Delsarte–Yudin and Cohn–Woo three-point bounds for 15 axes on ℝP² with the Gaussian core exp(−8r²)

N = 15 undirected axes in ℝ³ act as classical particles. Two at an angle θ have the distance r = sin θ. The energy E sums exp(−8r²) over all 105 pairs, and E₀ is its minimum.

Bounds are rounded outwards (lower ones down, upper ones up). The percentages that pairs and triples leave or close come from the printed bounds, and shares of the slack are rounded so that they add up.

With t = cos²θ, a pair has f(t) = exp(8t − 8). The zonal polynomials of ℝP² are P₁ = (3t − 1)/2, P₂ = (35t² − 30t + 3)/8, P₃ = (231t³ − 315t² + 105t − 5)/16, P₄ = (6435t⁴ − 12012t³ + 6930t² − 1260t + 35)/128, … By the addition theorem, each structure factor S_k = 1 + (2/15) Σ_pairs P_k(t) is a sum of squares. For h = Σ c_k P_k,
E = 112.5 c₀ − 7.5 h(1) + Σ_pairs (f − h) + 7.5 Σ_(k≥1) c_k S_k,
so E₀ ≥ 112.5 c₀ − 7.5 h(1) if h ≤ f and c₁, c₂, … ≥ 0.

Where should h touch f? The uniform moments are ⟨t^j⟩ = 1/3, 1/5, 1/7, 1/9, … If S₁ to S_m vanished, a particle's 14 partners would have Σ t^j = 15⟨t^j⟩ − 1 = 4, 2, 8/7, 2/3, … up to j = m. Rule m, the Gauss or Radau quadrature for these sums, puts w partners at each root t of a polynomial. As f's derivatives are nonnegative, its Hermite interpolant there is an h ≤ f. Each has c_k ≥ 0, and proves E₀ ≥ 7.5 Σ w f. The last column is the rule's own 1 + Σ w P_(m+1)(t), which no real configuration can make negative. All entries are calculated from the unrounded t and w.
m | polynomial | t (w) | f(t) | lower bound | S_(m+1)
1 | 7t − 2 | 2/7 (14) | 0.003299 | 0.34 | −3.8
2 | t(2t − 1) | 0 (6), 1/2 (8) | 0.0003355, 0.01832 | 1.114 | −2.1
3 | 21t² − 14t + 1 | 0.081 (8.32), 0.585 (5.68) | 0.0006431, 0.03624 | 1.5832 | 0
The rule for m = 4 is the same. Rule 3 has S₅ = 4.8, S₆ = −0.85, S₇ = 0.40, S₈ = 0.77, S₉ = 1.3. Imposing S_k ≥ 0 up to k = 16 gives 1.6074.

For an explicit h of degree 3, round the nodes to 0.1, 0.1, 0.6, 0.6 (doubled where h is tangent). Calculated unrounded and shown to 6 decimals, f's divided differences are
order 0: 0.000747, 0.000747, 0.040762, 0.040762
order 1: 0.005973, 0.080031, 0.326098
order 2: 0.148117, 0.492133
order 3: 0.688031
h = 0.000747 + 0.005973(t − 0.1) + 0.148117(t − 0.1)² + 0.688031(t − 0.1)²(t − 0.6)
= −0.002498 + 0.065793t − 0.402308t² + 0.688031t³
= 0.037262 + 0.141606 P₁ + 0.122495 P₂ + 0.047656 P₃.
Here f − h = (t − 0.1)²(t − 0.6)² f⁽⁴⁾(ξ)/24 ≥ 0, h(1) = 0.349019 and E₀ ≥ 1.574.

Could real particles follow rule 3? Call its shells A, B. The polynomials ℓ_a = Σ ℓ_ak P_k that are 1 on shell a and 0 on the others are 0.5 − 1.3229 P₁, 0.5 + 1.3229 P₁. Sums of their products would be uniform averages, so a pair in shell c, at t, would carry 15 Σ ℓ_ak ℓ_bk P_k(t)/n_k − ℓ_a(1)δ_bc − ℓ_b(1)δ_ac triangles with the other sides a and b, where n_k = 1, 5 counts harmonics. The table uses the unrounded t and ℓ.
ab on c | Gram determinant (best signs) | count
AA on A | 0.802 | 3.411
AB on A | 0.376 | 3.911
BB on A | 0.082 | 1.766
AA on B | 0.376 | 5.734
AB on B | 0.082 | 2.589
BB on B | 0.14 | 2.089
The counts aren't all integers.

For three distinct particles x, y, z let u = x·y, v = x·z, p = y·z − uv and q = (1 − u²)(1 − v²). The zonal polynomials of the azimuths about x become Q₀ = 1, Q₁ = p, Q₂ = 2p² − q, Q₃ = 4p³ − 3pq, Q₄ = 8p⁴ − 8p²q + q², Q₅ = 16p⁵ − 20p³q + 5pq², … Averaged over triples, for i, j of the parity of k, M_k[i, j] = 13⟨u^i v^j Q_k⟩ + ⟨u^(i+j) (1 − u²)^k⟩ is positive semidefinite, by the same addition theorem, and the Gram determinant requires q ≥ p². A semidefinite program adds this up to total degree D, and interval arithmetic verifies its bound.
D | moments | nearest shells t (w) with w > 0.06, uncertified | lower bound | seconds
12 | 33 | 0.05 (4.9), 0.14 (3.6), 0.59 (5.5) | no gain | 0.6
16 | 63 | 0.003 (0.3), 0.06 (5.4), 0.15 (2.8), 0.59 (5.4) | 1.6088 | 0.9
20 | 107 | 0.0006 (0.3), 0.05 (4.8), 0.15 (3.4), 0.4 (0.3), 0.6 (5.2) | 1.6317 | 3.9
24 | 168 | 0.03 (2), 0.1 (5.9), 0.29 (0.9), 0.6 (5.2) | 1.6452 | 37
At D = 24 the partners aren't all resolved into sharp shells. Each t is a group's mean, and the rms spread about the means is 0.03.

The best of 1000 numerical descents has, numerically, the point group D3d, 4 kinds of site (6 + 3 + 3 + 3) and the Delaunay coordinations 5 (×6), 6 (×9), with t from 0.002 to 0.636. Its verified energy gives 1.6452 ≤ E₀ ≤ 1.6699. Pairs alone leave 3.7% of the upper bound. Triples close 0% of that at D = 12, 2.2% at D = 16, 38.9% at D = 20 and 60.5% at D = 24, leaving 1.5%.

At D = 20 the gain over pairs (uncertified) falls to 93% without M₀, 54% without M₁, 57% without M₂, 58% without M₃, 72% without M₄ and 69% without M₅. It stays above 95% without q ≥ p². These tests don't cover the other constraints. At D = 24, S₁ to S₇ are 0.0012, 0.0019, 0.016, 0.34, 3.7, 0.35, 0.044 in the relaxed optimum and 4.2×10⁻⁵, 0.0085, 0.038, 0.31, 3.7, 0.20, 0.096 in the trial. On the trial, the certificate's slack comes from M₅ (24%), penalized triangles (14%), M₁ (13%), M₄ (12%), M₀ (10%), M₂ (8%), M₆ (8%) and smaller terms (11%).